Raising a lower bound with T1 and T2 operators, a few at a time: 5 electrons in 5 orbitals of the radical [NH]C(Cl)=C=O with its C2–N–H angle at 85°

The radical C₂HClNO (SMILES [NH]C(Cl)=C=O, with its heavy atoms numbered from the left), with its C2–N–H angle set to 85°. Bond lengths in Å: N–C2 1.26; C2–Cl 1.86. We keep 5 electrons in 5 localized ROHF/6-31G* orbitals of the doublet, and freeze the other 40. Filled in the mean field: 1 = σ(N–C2), 2 = σ(C2–Cl). Half filled: 3 = p(N) − p(C4). Empty: 4 = σ*(C2–Cl), 5 = σ*(N–C2).

Let a_p and b_p remove an up and a down electron from orbital p, and E_pq = a_p†a_q + b_p†b_q. Then H = Σ h_pq E_pq + ½ Σ (pq|rs) (E_pq E_rs − δ_qr E_ps) is defined by these rounded integrals, with h_pq = h_qp and (pq|rs) = (qp|rs) = (rs|pq). Any others are set to zero. That can drop small repulsion integrals, apart from their mean field, which we add to h. With that and the rounding, this H is only a model of the active space. Energies are in millihartree.
h11 = −3050, h22 = −2351, h33 = −1722, h44 = −1800, h55 = −1598, h12 = −60, h14 = 3, h15 = 48, h24 = −290, h25 = 30, h45 = 72
(11|11) = 831, (11|22) = 352, (11|33) = 430, (11|44) = 429, (11|55) = 739, (22|22) = 600, (22|33) = 275, (22|44) = 520, (22|55) = 359, (33|33) = 395, (33|44) = 301, (33|55) = 431, (44|44) = 525, (44|55) = 435, (55|55) = 718
(12|12) = 8, (13|13) = 20, (14|14) = 19, (15|15) = 162, (23|23) = 3, (24|24) = 131, (25|25) = 12, (34|34) = 4, (35|35) = 18, (45|45) = 27
(11|12) = −3, (11|14) = −27, (11|15) = 35, (11|24) = 118, (11|25) = −23, (11|45) = 2, (22|12) = 14, (22|14) = 22, (22|15) = −62, (22|24) = 10, (22|25) = 9, (22|45) = −4, (33|12) = −4, (33|14) = −10, (33|15) = 43, (33|24) = 56, (33|25) = −4, (33|45) = 5, (44|12) = 13, (44|14) = 14, (44|15) = −71, (44|24) = 64, (44|25) = 3, (44|45) = 2, (55|12) = −2, (55|14) = −20, (55|15) = 41, (55|24) = 119, (55|25) = −18, (55|45) = 4
(12|14) = 11, (12|15) = −11, (12|24) = 10, (12|25) = −7, (12|45) = −11, (13|35) = 16, (14|15) = −5, (14|24) = 2, (14|25) = −8, (14|45) = −17, (15|24) = −34, (15|25) = −8, (15|45) = −12, (23|34) = 3, (24|25) = −5, (24|45) = 5, (25|45) = 15

E₀ is the lowest energy of this finite-basis H for N↑ = 3 up and N↓ = 2 down electrons. Write u_p = a_p†a_p and d_p = b_p†b_p for the occupations. ⟨H⟩ is linear in the moments, the expectation values of normal-ordered products, which make up the reduced density matrices (RDMs). As H is real, we can take the state to be real, so that a product and its adjoint have the same moment. Minimizing ⟨H⟩ over all values of the moments that meet a chosen set of necessary conditions is a semidefinite program, and gives a lower bound (the variational 2-RDM method, or bootstrap).

The N-representability conditions that we impose are:
- Sum rules: ⟨(N↑ − 3)X⟩ = ⟨(N↓ − 2)X⟩ = 0, where X is 1, a_p†a_q or b_p†b_q.
- The square O†O has ⟨O†O⟩ ≥ 0 for every real combination O of the operators in a chosen basis, so that their moment matrix ⟨A†B⟩ is positive semidefinite. It has a block for each way of changing N↑ and N↓: a†a (with b†b and 1), a†b, b†a, aa, ba, bb, a†a†, a†b†, b†b†, a, b, a† and b†. Complete blocks give the P (pair), Q (hole pair) and G (particle–hole) conditions.

For a cubic operator O, the three-body terms cancel in the anticommutator {O†, O} = O†O + OO†, which we take as its square. So ⟨{O†, O}⟩ ≥ 0 is one more condition on the same moments (Erdahl). Cubic operators in the basis get blocks of their own, with entries ⟨{A†, B}⟩. The blocks are a†aa (with b†ba), b†bb (with a†ba), a†bb and b†aa, which if complete give the T2 condition, and aaa, baa, bba and bbb, which give T1.

This H is small enough to diagonalize, so we do that first. To make a trial state, we take the main kets of the exact lowest state, and optimize and round their amplitudes. This trial state, which we don't normalize, gives an upper bound. In its kets, pq creates the singlet pair a_p†b_q† + a_q†b_p†, pp creates a_p†b_p†, and a lone p creates a_p†.
ψ = 1000|11 22 3⟩ − 96|11 44 3⟩ − 57|22 55 3⟩ + 13|22 35 1⟩ + 10|11 24 3⟩ + 9|15 24 3⟩ + 7|15 22 3⟩ − 7|22 44 3⟩ + 6|11 34 2⟩ + 6|11 45 3⟩ + 6|44 55 3⟩ − 5|12 45 3⟩ − 4|11 55 3⟩ − 4|12 55 3⟩ + 4|22 45 3⟩ + 2|13 22 4⟩ + |13 44 5⟩ + |14 55 3⟩
Its energy is U ≈ −8337.931, and its correlation energy, counted from its first ket, is 24. The orbitals hold 1.99, 1.98, 1.00, 0.02 and 0.01 electrons. By the gap we mean U minus the lower bound, and by a gain or loss a rise or fall of the lower bound. We also use E₀ to judge our progress and decide when to stop.

We start with every linear and quadratic operator in the basis. The bound is then −8338.598.

At each step we look for single operators or small groups that would rule out the current minimizer, and shortlist them, mainly by cheap estimates that use ψ. We try each candidate by solving again, and keep the one that raises the bound most per operator. Those that we show or work through are picked afterwards: the winner, and a sample that favours large gains and violations. Choices are made before rounding, and ties or very near ties are broken arbitrarily. Gains, losses and computed bounds follow from the rounded gaps, so a very small gain or loss shows as zero. Moments, matrix entries, weights and other diagnostics are each rounded from unrounded values, so they can disagree in the last digits, or show as zero when small. Numbers are computed in floating point unless they are called proved. Proved bounds are rounded outwards, and the windows between them come from the printed numbers, as do percentages. By the minimizer we mean the optimal moments, taken near their analytic centre if they aren't unique.

In tables, O combines the new operators, and perhaps some already in the basis, so that its square has a negative average at the minimizer.

Steps 1 and 2, showing only what we keep:
step | gap | add | O | ⟨{O†, O}⟩ | in ψ | gain
1 | 0.667 | a1†b5b1, a1†b4b2, a2†b4b1, a3†b3b1 | a1†b5b1 + 0.7 a1†b4b2 + 0.2 a2†b4b1 − 0.2 a3†b3b1 | −0.00073 | 0.00014 | 0.225
2 | 0.442 | b1a5a1, b2a5a2 | b1a5a1 − 0.1 b2a5a2 | −0.00019 | 0.000054 | 0.041

The dual solution is a certificate: it writes ⟨H⟩ as the bound plus nonnegative terms, such as weighted squares. A term's slack is its value in ψ, so the slacks add up to the gap and show where the bound, or ψ, falls short. In a tight certificate, an operator's square can therefore have a large weight only if the operator nearly annihilates ψ. A certificate's split into squares isn't unique, so squares that we quote in different places can come from different splits. If a square averages to −v at the minimizer, forcing it up to zero should raise the bound by about kv²/2, where k is its stiffness. A new operator often gains more than that, since it allows other squares too. One extra solve gives the stiffness of every square: 1/k = gᵀ(∇²Φ)⁻¹g, where g is the gradient of that average with respect to the independent moments, and Φ = −μ Σ log det is the interior-point solver's barrier, summed over the blocks and scalar inequalities, at the central path's point with μ = gap/200.

Step 3. The gap is 0.401. We try 30 candidates, and show 11.
Terms with most slack, taking at most one from each block: the square of u1 + 0.82 d5 + 0.79 u5 − 1.12 + … with weight 267 has 0.09; the square of a1†b5b1 + 0.78 a1†b4b2 − 0.24 a3†b3b1 + 0.19 a2†b4b1 with weight 417 has 0.05; the square of a1†b1 + 0.78 a5†b5 − 0.15 a4†b4 − 0.14 a1†b5 + … with weight 332 has 0.043.
(a) The minimizer has ⟨a1†b1†b2a2⟩ = 0.0015 (0.0009 in ψ; coefficient 16 in ⟨H⟩, counting every term with this moment). For A = b4b2a2 and B = b4b1a1,
⟨{A†, A}⟩ = 1 − ⟨u2⟩ − ⟨d2⟩ − ⟨d4⟩ + ⟨u2d2⟩ + ⟨u2d4⟩ + ⟨d2d4⟩ = −0.00002
⟨{A†, B}⟩ = ⟨a1†b1†b2a2⟩ = 0.0015, ⟨{B†, B}⟩ = 1 − ⟨u1⟩ − ⟨d1⟩ − ⟨d4⟩ + ⟨u1d1⟩ + ⟨u1d4⟩ + ⟨d1d4⟩ = 0.012
So O = A − 0.1B has ⟨{O†, O}⟩ = −0.00020, against 0.000053 in ψ.
Adding b4b1a1 and b4b2a2 would give the enlarged matrix the lowest eigenvalue −0.00020, whose eigenvector's square has stiffness 1300000, which suggests a gain of 0.026. They gain 0.023, and separately they gain 0.000 and 0.000.
(b) The minimizer has ⟨u4d1⟩ = 0.0088 (0.0094 in ψ) and ⟨a1†b1†b2a2⟩ = 0.0015 (0.0009 in ψ; coefficient 16 in ⟨H⟩). For A = b1a4a2, B = b1a5a1 and C = b2a5a2,
⟨{A†, A}⟩ = 1 − ⟨u2⟩ − ⟨u4⟩ − ⟨d1⟩ + ⟨u2u4⟩ + ⟨u2d1⟩ + ⟨u4d1⟩ = 0.00002
⟨{A†, B}⟩ = ⟨a1†a5†a4a2⟩ = −0.00001, ⟨{B†, B}⟩ = 1 − ⟨u1⟩ − ⟨u5⟩ − ⟨d1⟩ + ⟨u1u5⟩ + ⟨u1d1⟩ + ⟨u5d1⟩ = 0.00019
⟨{A†, C}⟩ = ⟨a4†b1†b2a5⟩ = 0.00098, ⟨{B†, C}⟩ = ⟨a1†b1†b2a2⟩ = 0.0015, ⟨{C†, C}⟩ = 1 − ⟨u2⟩ − ⟨u5⟩ − ⟨d2⟩ + ⟨u2u5⟩ + ⟨u2d2⟩ + ⟨u5d2⟩ = 0.0120
So O = A + 0.8B − 0.2C has ⟨{O†, O}⟩ = −0.00027, against 0.00018 in ψ.
Adding b1a4a2 would give eigenvalue −0.00016 and stiffness 750000, so we expect 0.010. It gains 0.035.
(c) The minimizer has ⟨u4d3⟩ = 0.0004 (0.0000 in ψ). For A = a4†b3a3,
⟨{A†, A}⟩ = ⟨u4⟩ − ⟨u3u4⟩ + ⟨u3d3⟩ − ⟨u4d3⟩ = −0.00023
So O = A has ⟨{O†, O}⟩ = −0.00023, against 0 in ψ.
Adding a4†b3a3 would give eigenvalue −0.00023 and stiffness 460000, so we expect 0.012. It gains 0.015.
Gains from other candidates: a1†b5b2 and a2†b5b1 → 0.018; a4†b5b4 → 0.003; b5a5a1 → 0.009; b3a3a2 → 0.015; b2a4a2 → 0.006; b3a5a3 → 0.002; b4b1a1, b4b2a2 and b5b4a2 → 0.025; b5b4a1 → 0.001.
We keep b1a4a2, which takes three electrons from σ(N–C2), σ(C2–Cl) and σ*(C2–Cl). Since b1a4a2 takes an electron from the nearly empty σ*(C2–Cl), and its adjoint puts an electron into the nearly full σ(N–C2), both nearly annihilate ψ, and its square averages to only 0.0001 there. The new certificate has b1a4a2 in the square of b1a5a1 + 0.48 b1a4a2 − 0.15 b2a5a2, with weight 410.

Step 4. The gap is 0.366. We try 31 candidates, and show 5.
The off-diagonal moments that lower the minimizer's energy most, relative to ψ, are ⟨b2†b4⟩ = 0.0035 (0.0030 in ψ; coefficient −580 in ⟨H⟩), ⟨a1†b1†b4a4⟩ = −0.013 (−0.007 in ψ; coefficient 38 in ⟨H⟩) and ⟨a1†b2†b4a5⟩ = 0.0170 (0.0139 in ψ; coefficient −68 in ⟨H⟩).
Gains from some candidates: a4†b3a3 → 0.010; a4†b2b1 → 0.005; b3a3a2 → 0.015; b2a4a2 → 0.002; b4b1a1 and b4b2a2 → 0.024.
A larger group can help where its members can't. So when progress is slow, we may also add many of a block's operators at once, and repeatedly drop those that the certificate needs least. Of the groups along the way that are small enough for one step (never over 14) and keep over 15% of the gain that the pruning starts with, we take the one that gains most per operator. Blocks that are hardly violated or lack fewer than four operators are left out. A dash means that the operators added gain too little to be worth pruning, or that pruning left no such group. In blocks a†aa and b†bb the pruning starts from only 64 of the missing operators.
block | lowest eigenvalue if complete | missing operators | gain from all | group left by pruning | its gain | per operator
a†aa | −0.00071 | 175 | 0.349 | u1a5, a2†a4a1, u2a5, u3a5, u4a5, b1†b2a2, b1†b4a2, b1†b2a4, d4a5, b5†b4a2, b5†b4a4, d5a5 | 0.035 | 0.0029
b†bb | −0.00073 | 175 | 0.349 | u1b4, a1†b4a2, a1†b2a4, a2†b5a1, a2†b1a5, u3b5, u4b5, a5†b4a2, a5†b2a4, a5†b4a4, d1b4, d1b5, b2†b4b1, d4b5 | 0.028 | 0.0020
a†bb | −0.00041 | 46 | 0.218 | a2†b2b1, a2†b5b2, a3†b5b3, a5†b5b1, a5†b4b2 | 0.044 | 0.0088
b†aa | −0.00038 | 50 | 0.199 | b1†a5a1, b2†a4a1, b3†a3a1 | 0.052 | 0.017
baa | −0.00048 | 47 | 0.311 | b2a2a1, b4a2a1, b2a4a1, b4a4a1, b5a5a1, b4a5a2, b2a5a4 | 0.114 | 0.016
bba | −0.00040 | 50 | 0.305 | b4b1a1, b5b2a1, b5b4a1, b4b2a2, b4b2a4 | 0.062 | 0.012
We keep b1†a5a1, b2†a4a1 and b3†a3a1.

Step 5. The gap is 0.314. We try 31 candidates, and show 10.
Slack in each block or other part of the certificate, leaving out any that rounds to zero: a†a 0.119, a†b 0.035, b†a 0.003, ba 0.025, bb 0.010, a†a† 0.006, a†b† 0.035, a†bb 0.033, b†aa 0.018, baa 0.030.
(a) The minimizer has ⟨d3⟩ = 0.00043 (0.00021 in ψ). For A = b3a3a2,
⟨{A†, A}⟩ = 1 − ⟨u2⟩ − ⟨u3⟩ − ⟨d3⟩ + ⟨u2u3⟩ + ⟨u2d3⟩ + ⟨u3d3⟩ = −0.00021
So O = A has ⟨{O†, O}⟩ = −0.00021, against 0 in ψ.
Adding b3a3a2 would give eigenvalue −0.00021 and stiffness 420000, so we expect 0.009. It gains 0.011.
(b) The minimizer has ⟨a1†b1†b2a2⟩ = 0.0014 (0.0009 in ψ; coefficient 16 in ⟨H⟩). For A = b1a5a1, B = b1a4a2, C = b2a5a2 and D = b1a4a1,
⟨{A†, A}⟩ = 1 − ⟨u1⟩ − ⟨u5⟩ − ⟨d1⟩ + ⟨u1u5⟩ + ⟨u1d1⟩ + ⟨u5d1⟩ = 0.000174
⟨{A†, B}⟩ = ⟨a1†a5†a4a2⟩ = 0.000021, ⟨{B†, B}⟩ = 1 − ⟨u2⟩ − ⟨u4⟩ − ⟨d1⟩ + ⟨u2u4⟩ + ⟨u2d1⟩ + ⟨u4d1⟩ = 0.00021
⟨{A†, C}⟩ = ⟨a1†b1†b2a2⟩ = 0.00140, ⟨{B†, C}⟩ = ⟨a4†b1†b2a5⟩ = 0.00064, ⟨{C†, C}⟩ = 1 − ⟨u2⟩ − ⟨u5⟩ − ⟨d2⟩ + ⟨u2u5⟩ + ⟨u2d2⟩ + ⟨u5d2⟩ = 0.0123
⟨{A†, D}⟩ = −⟨a4†a5⟩ + ⟨u1a4†a5⟩ + ⟨d1a4†a5⟩ = −0.00061, ⟨{B†, D}⟩ = −⟨a1†a2⟩ + ⟨u4a1†a2⟩ + ⟨d1a1†a2⟩ = −0.00027, ⟨{C†, D}⟩ = 0, ⟨{D†, D}⟩ = 1 − ⟨u1⟩ − ⟨u4⟩ − ⟨d1⟩ + ⟨u1u4⟩ + ⟨u1d1⟩ + ⟨u4d1⟩ = 0.0120
So O = A + 0.3B − 0.13C + 0.06D has ⟨{O†, O}⟩ = −0.000040, against 0.000063 in ψ.
Adding b1a4a1 would give eigenvalue −0.000036 and stiffness 14000000, so we expect 0.009. It gains 0.013.
(c) The minimizer has ⟨u4d3⟩ = 0.0004 (0.0000 in ψ). For A = a4†b3a3,
⟨{A†, A}⟩ = ⟨u4⟩ − ⟨u3u4⟩ + ⟨u3d3⟩ − ⟨u4d3⟩ = −0.00020
So O = A has ⟨{O†, O}⟩ = −0.00020, against 0 in ψ.
Adding a4†b3a3 would give eigenvalue −0.00020 and stiffness 390000, so we expect 0.008. It gains 0.010.
Gains from other candidates: b4†b3a3 → 0.006; a1†b5b2 → 0.007; b1†a4a2 → 0.012; b1†a5a4 → 0.005; b5†a2a1 → 0.010; b5†a4a1 → 0.006; b5b1a1 and b5b2a2 → 0.018.
We keep b1a4a1, which takes three electrons from σ(N–C2) and σ*(C2–Cl). Since b1a4a1 takes an electron from the nearly empty σ*(C2–Cl), and its adjoint puts an electron into the nearly full σ(N–C2), both nearly annihilate ψ, and its square averages to only 0.012 there. The new certificate has b1a4a1 in the square of b1a5a1 + 0.31 b1a4a2 − 0.13 b2a5a2 + 0.04 b1a4a1, with weight 508, and its cross terms with b1a4a1 supply 12 of the coefficient 22 of ⟨u4a1†a2⟩ in ⟨H⟩.

Step 6. The gap is 0.301. We try 31 candidates, and show 6.
Terms with most slack: the square of u2 − 0.96 d5 + 0.93 u4 − 0.91 b1†b5 + … with weight 69 has 0.05; the square of a1†b5b1 + 0.83 a1†b4b2 − 0.25 a3†b3b1 + 0.18 a2†b4b1 with weight 341 has 0.033; the square of b1a5a1 + 0.31 b1a4a2 − 0.13 b2a5a2 + 0.04 b1a4a1 with weight 508 has 0.026.
Gains from some candidates: b4†b3a3 → 0.008; a4†b3a3 → 0.011; b5†a2a1 → 0.009; b5†a4a1 → 0.006; b4a5a1 → 0.004; b5b1a1 and b5b2a2 → 0.019.
We again add many operators at once and prune them. In blocks a†aa and b†bb the pruning starts from only 64 of the missing operators.
block | lowest eigenvalue if complete | missing operators | gain from all | group left by pruning | its gain | per operator
a†aa | −0.00060 | 175 | 0.284 | u2a1, a4†a5a2, d1a1, b1†b2a1, b1†b5a1, b1†b2a2, b1†b4a2, b1†b2a4, d4a1, b4†b3a3, b5†b4a2, b5†b2a4 | 0.028 | 0.0023
b†bb | −0.00061 | 175 | 0.284 | – | – | –
a†bb | −0.00035 | 46 | 0.175 | a1†b2b1, a1†b5b3, a2†b2b1, a2†b4b3, a2†b5b4, a3†b5b3, a4†b4b1, a4†b3b2, a4†b5b2, a5†b3b1, a5†b4b1, a5†b5b1, a5†b4b2, a5†b5b2 | 0.079 | 0.0056
b†aa | −0.00032 | 47 | 0.136 | b1†a4a2, b1†a5a3, b2†a5a1, b2†a5a2, b2†a4a3, b2†a5a4, b4†a2a1, b4†a3a2, b4†a5a4, b5†a2a1, b5†a3a1, b5†a5a4 | 0.063 | 0.0053
baa | −0.00040 | 46 | 0.246 | b2a2a1, b4a2a1, b2a4a1, b4a4a1, b5a5a1, b4a5a2, b2a5a4 | 0.094 | 0.013
bba | −0.00041 | 50 | 0.248 | b4b1a1, b5b1a1, b5b2a1, b5b4a1, b2b1a2, b4b2a2, b2b1a4, b4b1a4, b4b2a4, b5b2a4, b2b1a5, b4b1a5, b5b2a5, b5b4a5 | 0.145 | 0.010
We keep b2a2a1, b4a2a1, b2a4a1, b4a4a1, b5a5a1, b4a5a2 and b2a5a4.

Step 7. The gap is 0.207. We try 30 candidates, and show 13.
Terms with most slack: the square of b1†b5 + 0.46 b2†b4 + 0.44 a1†a5 − 0.41 d4 + … with weight 249 has 0.028; the square of a1†b5b1 + 0.67 a1†b4b2 − 0.24 a3†b3b1 + 0.16 a2†b4b1 with weight 369 has 0.027.
(a) For A = b3b2a3,
⟨{A†, A}⟩ = 1 − ⟨u3⟩ − ⟨d2⟩ − ⟨d3⟩ + ⟨u3d2⟩ + ⟨u3d3⟩ + ⟨d2d3⟩ = −0.00020
So O = A has ⟨{O†, O}⟩ = −0.00020, against 0 in ψ.
Adding b3b2a3 would give eigenvalue −0.00020 and stiffness 490000, so we expect 0.010. It gains 0.009.
(b) For A = b5a4a2 and B = b2a5a4,
⟨{A†, A}⟩ = 1 − ⟨u2⟩ − ⟨u4⟩ − ⟨d5⟩ + ⟨u2u4⟩ + ⟨u2d5⟩ + ⟨u4d5⟩ = 0.00006
⟨{A†, B}⟩ = −⟨a2†b5†b2a5⟩ = 0.000171, ⟨{B†, B}⟩ = 1 − ⟨u4⟩ − ⟨u5⟩ − ⟨d2⟩ + ⟨u4u5⟩ + ⟨u4d2⟩ + ⟨u5d2⟩ = 0.00018
So O = A − 0.7B has ⟨{O†, O}⟩ = −0.000091, against 0.000062 in ψ.
Adding b5a4a2 would give eigenvalue −0.00012 and stiffness 780000, so we expect 0.006. It gains 0.014.
(c) The minimizer has ⟨b1†b4⟩ = −0.004 (0.000 in ψ; coefficient 6 in ⟨H⟩). For A = b4a5a1, B = b1a5a1, C = b2a4a1 and D = b2a5a2,
⟨{A†, A}⟩ = 1 − ⟨u1⟩ − ⟨u5⟩ − ⟨d4⟩ + ⟨u1u5⟩ + ⟨u1d4⟩ + ⟨u5d4⟩ = 0.00013
⟨{A†, B}⟩ = −⟨b1†b4⟩ + ⟨u1b1†b4⟩ + ⟨u5b1†b4⟩ = 0.000046, ⟨{B†, B}⟩ = 1 − ⟨u1⟩ − ⟨u5⟩ − ⟨d1⟩ + ⟨u1u5⟩ + ⟨u1d1⟩ + ⟨u5d1⟩ = 0.00012
⟨{A†, C}⟩ = ⟨a4†b2†b4a5⟩ = 0.000068, ⟨{B†, C}⟩ = ⟨a4†b2†b1a5⟩ = 0.00016, ⟨{C†, C}⟩ = 1 − ⟨u1⟩ − ⟨u4⟩ − ⟨d2⟩ + ⟨u1u4⟩ + ⟨u1d2⟩ + ⟨u4d2⟩ = 0.00057
⟨{A†, D}⟩ = ⟨a1†b4†b2a2⟩ = −0.00056, ⟨{B†, D}⟩ = ⟨a1†b1†b2a2⟩ = 0.00096, ⟨{C†, D}⟩ = ⟨a1†a4†a5a2⟩ = 0.00216, ⟨{D†, D}⟩ = 1 − ⟨u2⟩ − ⟨u5⟩ − ⟨d2⟩ + ⟨u2u5⟩ + ⟨u2d2⟩ + ⟨u5d2⟩ = 0.0124
So O = A − 0.8B − 0.6C + 0.2D has ⟨{O†, O}⟩ = −0.00014, against 0.00010 in ψ.
Adding b4a5a1 would give eigenvalue −0.00013 and stiffness 370000, so we expect 0.003. It gains 0.006.
Gains from other candidates: b4†b3a3 → 0.007; a4†b3a3 → 0.006; a1†b5b2 → 0.008; a1†b5b4 → 0.004; b1†a2a1 → 0.002; b1†a5a4 → 0.005; b5†a2a1 → 0.008; b3a3a2 → 0.009; b1a5a4 → 0.009; b5a5a4 → 0.014.
We keep b5a4a2, which takes three electrons from σ(C2–Cl), σ*(C2–Cl) and σ*(N–C2).

Step 8. The gap is 0.193. We try 31 candidates, and show 12.
Slack by part: a†a 0.063, a†b 0.015, b†a 0.008, ba 0.012, bb 0.010, a†a† 0.002, a†b† 0.018, a†bb 0.024, b†aa 0.007, baa 0.034.
(a) For A = b4†b3a3,
⟨{A†, A}⟩ = ⟨d4⟩ + ⟨u3d3⟩ − ⟨u3d4⟩ − ⟨d3d4⟩ = −0.00017
So O = A has ⟨{O†, O}⟩ = −0.00017, against 0 in ψ.
Adding b4†b3a3 would give eigenvalue −0.00017 and stiffness 470000, so we expect 0.007. It gains 0.007.
(b) For A = b3b2a3,
⟨{A†, A}⟩ = 1 − ⟨u3⟩ − ⟨d2⟩ − ⟨d3⟩ + ⟨u3d2⟩ + ⟨u3d3⟩ + ⟨d2d3⟩ = −0.00019
So O = A has ⟨{O†, O}⟩ = −0.00019, against 0 in ψ.
Adding b3b2a3 would give eigenvalue −0.00019 and stiffness 490000, so we expect 0.009. It gains 0.009.
(c) The minimizer has ⟨u4d3⟩ = 0.00036 (0.00004 in ψ). For A = a4†b3b2, B = a2†b4b3 and C = a2†b5b3,
⟨{A†, A}⟩ = ⟨u4⟩ − ⟨u4d2⟩ − ⟨u4d3⟩ + ⟨d2d3⟩ = 0.00898
⟨{A†, B}⟩ = ⟨a2†b2†b4a4⟩ = −0.09487, ⟨{B†, B}⟩ = ⟨u2⟩ − ⟨u2d3⟩ − ⟨u2d4⟩ + ⟨d3d4⟩ = 0.990
⟨{A†, C}⟩ = ⟨a2†b2†b5a4⟩ = 0.0073, ⟨{B†, C}⟩ = −⟨u2b4†b5⟩ + ⟨d3b4†b5⟩ = 0.000, ⟨{C†, C}⟩ = ⟨u2⟩ − ⟨u2d3⟩ − ⟨u2d5⟩ + ⟨d3d5⟩ = 0.99
So O = A + 0.1B − 0.01C has ⟨{O†, O}⟩ = −0.00014, against 0.00022 in ψ.
Adding a2†b4b3, a2†b5b3 and a4†b3b2 would give eigenvalue −0.00016 and stiffness 340000, so we expect 0.004. They gain 0.005, though none of them helps alone.
Gains from other candidates: a5†b2b1 → 0.003; b1†a5a4 → 0.002; b5†a2a1 → 0.005; b3a3a2 → 0.010; b2a4a2 → 0.003; b1a5a4 → 0.012; b5a5a2 → 0.012; b3a5a3 → 0.002; b5a5a4 → 0.011.
We keep b1a5a4, which takes three electrons from σ(N–C2), σ*(C2–Cl) and σ*(N–C2).

Step 9. The gap is 0.181. We try 30 candidates, and show 7.
add | lowest eigenvector of the enlarged matrix | eigenvalue −v | eigenvector's square in ψ | k | kv²/2 | gain
b4†b3a3 | b4†b3a3 | −0.00014 | 0 | 450000 | 0.004 | 0.005
b5†a2a1 | b1†a5a1 + 0.07 b2†a4a1 + 0.005 b5†a2a1 + … | −0.000021 | 0.000017 | 27000000 | 0.006 | 0.005
b1a2a1 | 0.5 b1a5a4 + 0.4 b4a5a2 + 0.4 b5a4a2 + 0.01 b1a2a1 + … | −0.000079 | 0.000014 | 2900000 | 0.009 | 0.012
b2a4a2 | 0.7 b2a4a2 − 0.6 b4a5a2 − 0.3 b2a5a4 + 0.2 b5a4a2 + … | −0.00017 | 0.000015 | 180000 | 0.003 | 0.006
b5a5a4 | 0.6 b1a5a1 − 0.4 b2a4a1 + 0.4 b1a5a4 − 0.012 b5a5a4 + … | −0.000075 | 0.000035 | 2500000 | 0.007 | 0.015
b3b2a3 | b3b2a3 | −0.00016 | 0 | 480000 | 0.006 | 0.007
b4b1a5, b4b2a5, b5b2a5 | 0.9 b4b1a5 + 0.3 b4b2a5 − 0.2 b5b2a5 | −0.00023 | 0.000082 | 70000 | 0.002 | 0.004
We keep b5a5a4, which takes three electrons from σ*(C2–Cl) and σ*(N–C2).

Step 10. The gap is 0.166. We try 31 candidates, and show 13.
(a) For A = b5a4a1, B = b5a5a2 and C = b5a5a4,
⟨{A†, A}⟩ = 1 − ⟨u1⟩ − ⟨u4⟩ − ⟨d5⟩ + ⟨u1u4⟩ + ⟨u1d5⟩ + ⟨u4d5⟩ = 0.00031
⟨{A†, B}⟩ = ⟨a1†a4†a5a2⟩ = 0.00212, ⟨{B†, B}⟩ = 1 − ⟨u2⟩ − ⟨u5⟩ − ⟨d5⟩ + ⟨u2u5⟩ + ⟨u2d5⟩ + ⟨u5d5⟩ = 0.0124
⟨{A†, C}⟩ = ⟨a1†a5⟩ − ⟨u4a1†a5⟩ − ⟨d5a1†a5⟩ = 0.0067, ⟨{B†, C}⟩ = −⟨a2†a4⟩ + ⟨u5a2†a4⟩ + ⟨d5a2†a4⟩ = −0.010, ⟨{C†, C}⟩ = 1 − ⟨u4⟩ − ⟨u5⟩ − ⟨d5⟩ + ⟨u4u5⟩ + ⟨u4d5⟩ + ⟨u5d5⟩ = 0.99
So O = A − 0.2B − 0.01C has ⟨{O†, O}⟩ = −0.00012, against 0.00010 in ψ.
Adding b5a4a1 and b5a5a2 would give eigenvalue −0.00021 and stiffness 350000, so we expect 0.008. They gain 0.025, and separately they gain 0.011 and 0.011.
(b) For A = b5a4a1, B = b5a4a2, C = b1a2a1 and D = b2a2a1,
⟨{A†, A}⟩ = 1 − ⟨u1⟩ − ⟨u4⟩ − ⟨d5⟩ + ⟨u1u4⟩ + ⟨u1d5⟩ + ⟨u4d5⟩ = 0.00031
⟨{A†, B}⟩ = −⟨a1†a2⟩ + ⟨u4a1†a2⟩ + ⟨d5a1†a2⟩ = 0.000034, ⟨{B†, B}⟩ = 1 − ⟨u2⟩ − ⟨u4⟩ − ⟨d5⟩ + ⟨u2u4⟩ + ⟨u2d5⟩ + ⟨u4d5⟩ = 0.00011
⟨{A†, C}⟩ = ⟨a2†b1†b5a4⟩ = 0.0151, ⟨{B†, C}⟩ = −⟨a1†b1†b5a4⟩ = −0.0035, ⟨{C†, C}⟩ = 1 − ⟨u1⟩ − ⟨u2⟩ − ⟨d1⟩ + ⟨u1u2⟩ + ⟨u1d1⟩ + ⟨u2d1⟩ = 0.99
⟨{A†, D}⟩ = ⟨a2†b2†b5a4⟩ = 0.0073, ⟨{B†, D}⟩ = −⟨a1†b2†b5a4⟩ = −0.0072, ⟨{C†, D}⟩ = −⟨b1†b2⟩ + ⟨u1b1†b2⟩ + ⟨u2b1†b2⟩ = 0.00, ⟨{D†, D}⟩ = 1 − ⟨u1⟩ − ⟨u2⟩ − ⟨d2⟩ + ⟨u1u2⟩ + ⟨u1d2⟩ + ⟨u2d2⟩ = 0.99
So O = A − 0.9B − 0.02C − 0.01D has ⟨{O†, O}⟩ = −0.00017, against 0.00013 in ψ.
Adding b1a2a1 and b5a4a1 would give eigenvalue −0.00019 and stiffness 510000, so we expect 0.009. They gain 0.027, and separately they gain 0.010 and 0.011.
(c) For A = b3b2a3,
⟨{A†, A}⟩ = 1 − ⟨u3⟩ − ⟨d2⟩ − ⟨d3⟩ + ⟨u3d2⟩ + ⟨u3d3⟩ + ⟨d2d3⟩ = −0.00015
So O = A has ⟨{O†, O}⟩ = −0.00015, against 0 in ψ.
Adding b3b2a3 would give eigenvalue −0.00015 and stiffness 480000, so we expect 0.005. It gains 0.006.
Gains from other candidates: a1†b5b2 → 0.006; a1†b5b4 → 0.002; a2†b4b2 → 0.004; b1†a4a1 and b1†a4a2 → 0.007; b5†a2a1 → 0.005; b5†a4a1 → 0.002; b5a4a1 → 0.011; b4a5a1 → 0.007; b4a4a2 → 0.009; b4a5a4 → 0.006.
We keep b1a2a1 and b5a4a1. To see why b5a4a1 and b1a2a1 go together, note that b5a4a1|15 24 3⟩ = b1a2a1|11 22 3⟩ and b5a4a1|12 45 3⟩ = −b1a2a1|11 22 3⟩. In ψ, |15 24 3⟩, |12 45 3⟩ and |11 22 3⟩ have amplitudes 9, −5 and 1000, so they cancel in b5a4a1 − 0.014 b1a2a1. Its square averages to 0.00029 in ψ, against 0.00049 for b5a4a1 alone.

Step 11. The gap is 0.139. We try 30 candidates, and show 10.
Terms with most slack: the square of a1†b5b1 + 0.63 a1†b4b2 − 0.24 a3†b3b1 + 0.14 a2†b4b1 with weight 369 has 0.022; the square of a2†a4 + 0.96 b1†b5 + 0.81 b2†b4 + 0.56 u5 + … with weight 81 has 0.019; the square of b1a5a1 + 0.55 b2a4a1 + 0.39 b2a5a4 − 0.24 b5a4a2 + … with weight 333 has 0.008.
(a) The minimizer has ⟨u2b1†b4⟩ = −0.0019 (0.0000 in ψ; coefficient 44 in ⟨H⟩). For A = b4a4a2, B = b1a4a2 and C = b1a2a1,
⟨{A†, A}⟩ = 1 − ⟨u2⟩ − ⟨u4⟩ − ⟨d4⟩ + ⟨u2u4⟩ + ⟨u2d4⟩ + ⟨u4d4⟩ = 0.00006
⟨{A†, B}⟩ = −⟨b1†b4⟩ + ⟨u2b1†b4⟩ + ⟨u4b1†b4⟩ = −0.00014, ⟨{B†, B}⟩ = 1 − ⟨u2⟩ − ⟨u4⟩ − ⟨d1⟩ + ⟨u2u4⟩ + ⟨u2d1⟩ + ⟨u4d1⟩ = 0.00019
⟨{A†, C}⟩ = −⟨a1†b1†b4a4⟩ = 0.0071, ⟨{B†, C}⟩ = ⟨a1†a4⟩ − ⟨u2a1†a4⟩ − ⟨d1a1†a4⟩ = 0.003, ⟨{C†, C}⟩ = 1 − ⟨u1⟩ − ⟨u2⟩ − ⟨d1⟩ + ⟨u1u2⟩ + ⟨u1d1⟩ + ⟨u2d1⟩ = 0.99
So O = A + 0.6B − 0.01C has ⟨{O†, O}⟩ = −0.00012, against 0.000076 in ψ.
Adding b4a4a2 would give eigenvalue −0.00014 and stiffness 560000, so we expect 0.005. It gains 0.011.
(b) The minimizer has ⟨d2d5⟩ = 0.00316 (0.00347 in ψ). For A = a2†b5b2 and B = a2†b4b1,
⟨{A†, A}⟩ = ⟨u2⟩ − ⟨u2d2⟩ − ⟨u2d5⟩ + ⟨d2d5⟩ = 0.00028
⟨{A†, B}⟩ = ⟨b1†b4†b5b2⟩ = 0.00223, ⟨{B†, B}⟩ = ⟨u2⟩ − ⟨u2d1⟩ − ⟨u2d4⟩ + ⟨d1d4⟩ = 0.0120
So O = A − 0.2B has ⟨{O†, O}⟩ = −0.00013, against 0.00011 in ψ.
Adding a2†b5b2 would give eigenvalue −0.00017 and stiffness 76000, so we expect 0.001. It gains 0.010.
(c) The minimizer has ⟨d1d4⟩ = 0.0088 (0.0093 in ψ). For A = b4b1a2 and B = b5b2a2,
⟨{A†, A}⟩ = 1 − ⟨u2⟩ − ⟨d1⟩ − ⟨d4⟩ + ⟨u2d1⟩ + ⟨u2d4⟩ + ⟨d1d4⟩ = 0.00008
⟨{A†, B}⟩ = ⟨b1†b4†b5b2⟩ = 0.0022, ⟨{B†, B}⟩ = 1 − ⟨u2⟩ − ⟨d2⟩ − ⟨d5⟩ + ⟨u2d2⟩ + ⟨u2d5⟩ + ⟨d2d5⟩ = 0.012
So O = A − 0.2B has ⟨{O†, O}⟩ = −0.00032, against 0.000068 in ψ.
Adding b4b1a2 and b5b2a2 would give eigenvalue −0.00033 and stiffness 50000, so we expect 0.003. They gain 0.004, though neither helps alone.
Gains from other candidates: a1†b5b2 → 0.006; b1†a4a2 → 0.003; b1†a4a2 and b4†a4a2 → 0.009; b4†a2a1 → 0.002; b5†a2a1 → 0.005; b5a5a2 → 0.010; b3b2a3 → 0.002.
We keep b4a4a2, which takes three electrons from σ(C2–Cl) and σ*(C2–Cl).

Steps 12 to 19, showing only what we keep:
step | gap | add | O | ⟨{O†, O}⟩ | in ψ | gain
12 | 0.128 | b4a5a4 | b4a5a2 − 0.5 b5a4a1 − 0.2 b4a4a1 + 0.01 b1a2a1 + 0.01 b4a5a4 | −0.000028 | 0.000020 | 0.013
13 | 0.115 | a2†b5b2 | a2†b5b2 − 0.2 a2†b4b1 | −0.00011 | 0.00011 | 0.010
14 | 0.105 | a1†b5b2 | (no short one found with round coefficients and a sizeable violation) | – | – | 0.008
15 | 0.097 | b2a5a1 | b5a5a1 − 0.7 b2a5a4 − 0.6 b2a5a1 + 0.04 b2a5a2 | −0.000077 | 0.000087 | 0.007
16 | 0.090 | b5a2a1 | b5a2a1 + 0.1 b1a4a1 + 0.01 b1a2a1 | −0.000077 | 0.000038 | 0.007
17 | 0.083 | b1a5a2 | b1a5a2 + 0.6 b1a4a2 − 0.16 b1a4a1 − 0.14 b2a5a2 + 0.01 b1a2a1 − 0.01 b4a5a4 | −0.000069 | 0.000042 | 0.008
18 | 0.075 | b2a4a2 | b2a4a2 − 0.9 b2a5a4 − 0.1 b1a4a1 + 0.1 b4a4a1 | −0.000081 | 0.000040 | 0.005
19 | 0.070 | b5a5a2 | b5a4a1 − 0.15 b5a5a2 − 0.07 b4a4a1 − 0.013 b2a2a1 − 0.01 b5a5a4 − 0.005 b1a2a1 | −0.000028 | 0.0000028 | 0.004

With 32 operators added, the bound is −8337.997 and the gap is 0.066. We stop here, because little is left to gain in this way.

To judge what completing one block would gain, we can add up kv²/2 over the negative eigenvectors that it would have at the last minimizer:
block | lowest eigenvalue | Σ kv²/2 | gain
a†aa | −0.00020 | 0.14 | 0.049
b†bb | −0.00020 | 0.15 | 0.049
a†bb | −0.00011 | 0.023 | 0.031
b†aa | −0.000053 | 0.015 | 0.013
aaa | 0 | 0 | 0.000
baa | −0.000057 | 0.008 | 0.016
bba | −0.00015 | 0.035 | 0.038
bbb | 0 | 0 | 0.000
Completing every cubic block would leave a gap of 0.016.

Call an orbital full if it holds over 1.5 electrons in ψ, empty if under 0.5, and otherwise half-full. This is what the bound loses when a whole class of operators is taken out of the basis, leaving aside the constant and any linear operators:
takes electrons from | puts them into | operators | loss
empty, full | full | 7 | 0.038
full, half-full | half-full | 2 | 0.035
full, full, full | – | 2 | 0.037
empty, full, full | – | 10 | 0.178
empty, empty, full | – | 9 | 0.144
empty, empty, empty | – | 2 | 0.016

The sum-of-squares certificate for the conditions that we chose, rounded to rational numbers and verified in exact arithmetic, proves E₀ ≥ −8337.997. These are some of its main squares:
weight | operator | slack
712 | a1†a5 − 0.33 a2†a4 + 0.23 b1†b5 + 0.39 + … | 0.008
592 | a2†b2† + 0.19 a1†b1† − 0.11 a4†b2† + 0.1 a1†b2† + … | 0.001
363 | a2†b4 − 0.1 a4†b2 + 0.09 a1†b4 + 0.08 a2†b2 + … | 0.001
502 | b1a5a1 − 0.2 b2a4a2 + 0.19 b5a5a1 + 0.14 b2a4a1 + … | 0.003
317 | a1†b5b1 + 0.63 a1†b4b2 − 0.29 a2†b5b2 − 0.24 a3†b3b1 + … | 0.012
258 | b4a5a2 + 0.63 b2a5a4 − 0.46 b5a4a1 − 0.33 b4a4a1 + … | 0.0004
Note that a2†b4|11 44 3⟩ = −a4†b2|11 22 3⟩. These kets have amplitudes −96 and 1000 in ψ, so they cancel in a2†b4 − 0.096 a4†b2. Its square averages to 0.000062 in ψ, against 0.0092 for a2†b4 alone.

With the trial state, we have proved −8337.997 ≤ E₀ ≤ −8337.931, a window of 0.066, or 0.28% of ψ's correlation energy. Our earlier diagonalization gave E₀ ≈ −8337.948, so the lower bound is off by 0.049 and the upper by 0.017.